Four spinless fermions in a tilted box with a barrier, in one dimension

Four spinless fermions (ħ = m = 1) move in the continuum between hard walls at x = ±2, in the potential v(x) = 2χ[−1, 0] + 0.05x + 4χ[0, 1], where χ is 1 on its interval and 0 elsewhere. They have the Rydberg-dressed repulsion w(r) = 0.5/[1 + r⁶]. E is the lowest level, and E′ the second level.

Bounds, including those on one-particle levels, are rounded outwards (lower ones down, upper ones up). Tabulated gaps come from the printed numbers.

The lowest one-particle levels are:
orbital | free wavenumber | energy to first order in v | certified at least
1 | (1/4)π | 0.308 + 2.455 | 1.839
2 | (1/2)π | 1.234 + 1.500 | 2.550
3 | (3/4)π | 2.776 + 1.182 | 4.257
4 | π | 4.935 + 1.500 | 6.861
5 | (5/4)π | 7.711 + 1.691 | 9.403
6 | (3/2)π | 11.103 + 1.500 | 12.597
Dropping w gives E ≥ 1.839 + 2.550 + 4.257 + 6.861 = 15.507.

A preliminary trial state gives E ≤ 16.48. Bazley's inequality w ≥ P[P(w + c)⁻¹P]⁻¹P − c holds for any projection P and shift c > 0. If P keeps the orbital products with energy under the cutoff 16.48 + 6c, all others stay at or above 16.48, and a finite matrix gives the bound. Projected singly, the pairs in the orbitals (1,2,3,4), even or odd under exchange, would trade means for harmonic means:
pair | number | ⟨w⟩ | 1/⟨1/(w + 0.2)⟩ − 0.2
(1,2) odd | 1 | 0.036 − 0.014 ≈ 0.022 | 0.014
(1,3) odd | 1 | 0.299 − 0.068 ≈ 0.231 | 0.158
(1,4) odd | 1 | 0.210 − 0.014 ≈ 0.196 | 0.114
(2,3) odd | 1 | 0.131 − 0.024 ≈ 0.107 | 0.063
(2,4) odd | 1 | 0.245 − 0.029 ≈ 0.216 | 0.125
(3,4) odd | 1 | 0.264 − 0.061 ≈ 0.203 | 0.111
First order is about 15.507 + 0.022 + 0.231 + 0.196 + 0.107 + 0.216 + 0.203 ≈ 16.482. The cutoff 17.68 keeps one state and gives 16.171. The best trial state's main configurations in the first eight orbitals have these uncertified weights.
orbitals | energy | in that matrix's lowest state | in the best trial state
(1,2,3,4) | 1.839 + 2.550 + 4.257 + 6.861 = 15.507 | 1.0000 | 0.9990
(1,2,4,5) | 1.839 + 2.550 + 6.861 + 9.403 = 20.653 | left out | 0.0005
all others | – | under 0.0005 | 0.0005

Rayleigh–Ritz gives upper bounds, and gaps are relative to w's effect, 0.972.
c | cutoff | states | lower | upper | gap | time
0.2 | 17.68 | 1 | 16.17 | 16.49 | 33% | 40 ms
0.7 | 20.68 | 3 | 16.427 | 16.483 | 5.8% | 30 ms
1.5 | 25.48 | 8 | 16.467 | 16.481 | 1.4% | 30 ms
3 | 34.48 | 26 | 16.4774 | 16.4788 | 0.14% | 30 ms
5 | 46.48 | 73 | 16.47791 | 16.47872 | 0.083% | 40 ms
10 | 76.48 | 299 | 16.47829 | 16.47866 | 0.038% | 90 ms
20 | 136.48 | 1304 | 16.47830 | 16.47866 | 0.037% | 0.88 s
So 16.47830 ≤ E ≤ 16.47866. Even without w, the enclosures of the orbital energies would leave a gap of 0.00035. The trial state has ⟨Σw⟩ ≈ 0.964 and largest natural occupations 1.000, 1.000, 1.000, 1.000.

The same method encloses the other states.
state | bound without w | main orbitals and weight | lower | upper | minus E
second level | 18.049 | (1,2,3,5), over 99% | 19.05390 | 19.05437 | [2.57524, 2.57607]
third level | 20.653 | (1,2,4,5), over 99% | 21.68166 | 21.68213 | [5.20300, 5.20383]

Other repulsions give:
w | E | E′ − E
0.05/[1 + r⁶] | [15.60594, 15.60629] | [2.54508, 2.54591]
0.125/[1 + r⁶] | [15.75204, 15.75240] | [2.55019, 2.55102]
0.25/[1 + r⁶] | [15.99491, 15.99527] | [2.55862, 2.55946]
0.75/[1 + r⁶] | [16.95863, 16.95901] | [2.59150, 2.59239]